Bounds on the magnetization curve of the spin-1/2 Heisenberg antiferromagnet on the stacked square-hexagon-dodecagon lattice, J = (1, 1, 2/3, 1/2)

Spins 1/2 sit on the infinite stacked square-hexagon-dodecagon lattice (identical layers directly above each other). Its 3D cell has twelve sites (A1 to A12), and A10(−1,1,0) is A10 shifted by (−1,1,0) cells. Each cell's 30 bonds form four symmetry classes:
class 1, J₁ = 1: A1–A4, A2–A3, A5–A6, A7–A9, A8–A11, A10–A12 (in a layer, making dimers)
class 2, J₂ = 1: A1–A2, A3–A4, A5–A11, A6–A8, A7–A10, A9–A12 (in a layer, making dimers)
class 3, J₃ = 2/3: A1–A5, A2–A10(−1,1,0), A3–A8(0,1,0), A4–A9, A6–A7, A11–A12(−1,0,0) (in a layer, making dimers)
class 4, J₄ = 1/2: A1–A1(0,0,1), A2–A2(0,0,1), A3–A3(0,0,1), A4–A4(0,0,1), A5–A5(0,0,1), A6–A6(0,0,1), A7–A7(0,0,1), A8–A8(0,0,1), A9–A9(0,0,1), A10–A10(0,0,1), A11–A11(0,0,1), A12–A12(0,0,1) (between layers, making chains)
H = Σ J Sᵢ·Sⱼ − h Σ Sᶻᵢ counts each bond once, with ħ = 1. Bound the ground-state energy per site e at every h ≥ 0, and the field h* at which all spins become polarized.

Decimal bounds and ranges are rounded outwards (lower ends down, upper ends up). Gaps and the trial energy's size come from the rounded bounds.

Let c₁, c₂, c₃, c₄ be the mean of ⟨S·S⟩ over each class, and m that of ⟨Sᶻ⟩. Then e = (1/2)c₁ + (1/2)c₂ + (1/3)c₃ + (1/2)c₄ − hm. A piece with total spin T has Tᶻ ≤ T, so any rising line under its levels, plotted against T, is an operator inequality in Tᶻ. Averaged over the piece's symmetry copies, it holds for these means in any state. S₁, S₂, … are a piece's spins as listed, and a sum of spins shares its letter with its quantum number.

The bond A1–A4 has levels −3/4, 1/4 at T = 0, 1, so c₁ ≥ max[−3/4, 2m − 3/4].
The bond A1–A2 likewise gives c₂ ≥ max[−3/4, 2m − 3/4].
The bond A1–A5 likewise gives c₃ ≥ max[−3/4, 2m − 3/4].
The bond A1–A1(0,0,1) likewise gives c₄ ≥ max[−3/4, 2m − 3/4].
(a) On the four-arm star {A1, A2, A4, A5, A1(0,0,1)}, K = S₂+S₃+S₄+S₅ and T = S₁+K give S₁·K = (1/2)T(T+1) − (1/2)K(K+1) − 3/8. Its lowest level for each T is −1, −3/2, 1 at T = 1/2, 3/2, 5/2, and Tᶻ averages to 5m. So
  c₁ + c₂ + c₃ + c₄ ≥ max[−3/2, (25/2)m − 21/4].
(b) On the square {A1, A3, A2, A4} (opposite corners first), K = S₁+S₂, L = S₃+S₄ and T = K+L give K·L = (1/2)T(T+1) − (1/2)L(L+1) − (1/2)K(K+1). Its lowest level for each T is −2, −1, 1 at T = 0, 1, 2, and Tᶻ averages to 4m. So
  2c₁ + 2c₂ ≥ max[−2, 4m − 2, 8m − 3].
(c) On the five-arm star {A1, A2, A4, A5, A1(0,0,1), A1(0,0,−1)}, K = S₂+…+S₆ and T = S₁+K give S₁·K = (1/2)T(T+1) − (1/2)K(K+1) − 3/8. Its lowest level for each T is −3/4, −5/4, −7/4, 5/4 at T = 0, 1, 2, 3, and Tᶻ averages to 6m. So
  c₁ + c₂ + c₃ + 2c₄ ≥ max[−7/4, 18m − 31/4].

Minimizing e under these, with c₁ ≤ 1/4, c₂ ≤ 1/4, c₃ ≤ 1/4, c₄ ≤ 1/4 and |m| ≤ 1/2, gives a broken line:
h | optimal c₁, c₂, c₃, c₄ | optimal m | e ≥
0 to 1/3 | −1/4, −3/4, −1/4, −1/4 | 0 | −17/24
1/3 to 2/3 | −1/4, −1/2, −1/2, −1/4 | 1/8 | −2/3 − (1/8)h
2/3 to 8/3 | −1/4, −3/8, −3/8, −3/8 | 3/16 | −5/8 − (3/16)h
8/3 to 11/3 | −1/4, −1/4, −1/4, −1/4 | 1/4 | −11/24 − (1/4)h
above 11/3 | 1/4, 1/4, 1/4, 1/4 | 1/2 | 11/24 − (1/2)h
As e is concave in h, and its slope is at least −1/2, only the corners need proof, each by a positive combination of the inequalities:
  h = 0: e = (1/6)(c₁ + c₂ + c₃ + c₄) + (1/6)(c₁ + c₂) + (1/6)(c₁ + c₂ + c₃ + 2c₄) ≥ −1/4 − 1/6 − 7/24 = −17/24
  h = 1/3: e = (1/6)(c₁ + c₂ + c₃ + c₄) + (1/6)(c₁ + c₂ − 2m) + (1/6)(c₁ + c₂ + c₃ + 2c₄) ≥ −1/4 − 1/6 − 7/24 = −17/24
  h = 2/3: e = (1/12)(c₃ − 2m) + (1/4)(c₁ + c₂ − 2m) + (1/4)(c₁ + c₂ + c₃ + 2c₄) ≥ −1/16 − 1/4 − 7/16 = −3/4
  h = 8/3: e = (1/3)(c₃ − 2m) + (1/2)(c₄ − 2m) + (1/2)(c₁ + c₂ − 2m) ≥ −1/4 − 3/8 − 1/2 = −9/8
  h = 11/3: e = (1/2)(c₁ − 2m) + (1/2)(c₂ − 2m) + (1/3)(c₃ − 2m) + (1/2)(c₄ − 2m) ≥ −3/8 − 3/8 − 1/4 − 3/8 = −11/8

Trial states give upper bounds. In the cone state the spins have azimuth 0° at A1, 180° at A2, 0° at A3, 180° at A4, 180° at A5, 0° at A6, 180° at A7, 180° at A8, 0° at A9, 0° at A10, 0° at A11, 180° at A12, advancing by 0°, 0° and 180° per cell along the axes, and one polar angle θ. So e ≤ −(11/24) sin²θ + (11/24) cos²θ − (1/2)h cos θ, which is least at cos θ = (3/11)h, up to 1.
State 1 has all spins up: c₁ = 1/4, c₂ = 1/4, c₃ = 1/4, c₄ = 1/4 and m = 1/2, so e ≤ 11/24 − (1/2)h.

The pieces are added one at a time below. Gaps are relative to 0.458, the size of the trial energy at h = 0. The last column is what the inequalities allow once e is at most the trial energy, before that is rounded.
h | e ≥ from bonds | with (a) | with (b) | with (c) | e ≤ | gap | m over its saturated value
0 | −1.375 | −0.792 | −0.792 | −0.709 | −0.458 (cone) | 55% | ≤ 0.50
1 | −1.375 | −0.875 | −0.848 | −0.813 | −0.526 (cone) | 63% | ≤ 0.64
2 | −1.375 | −1.063 | −1.014 | −1.000 | −0.731 (cone) | 59% | 0.02 to 0.78
3 | −1.375 | −1.250 | −1.209 | −1.209 | −1.071 (cone) | 30% | 0.27 to 0.91

Above h = 11/3 the lower bound equals the polarized state's energy, so h* ≤ 11/3 < 3.667. The cone is lower than that state up to h = 11/3. So h* = 11/3 exactly.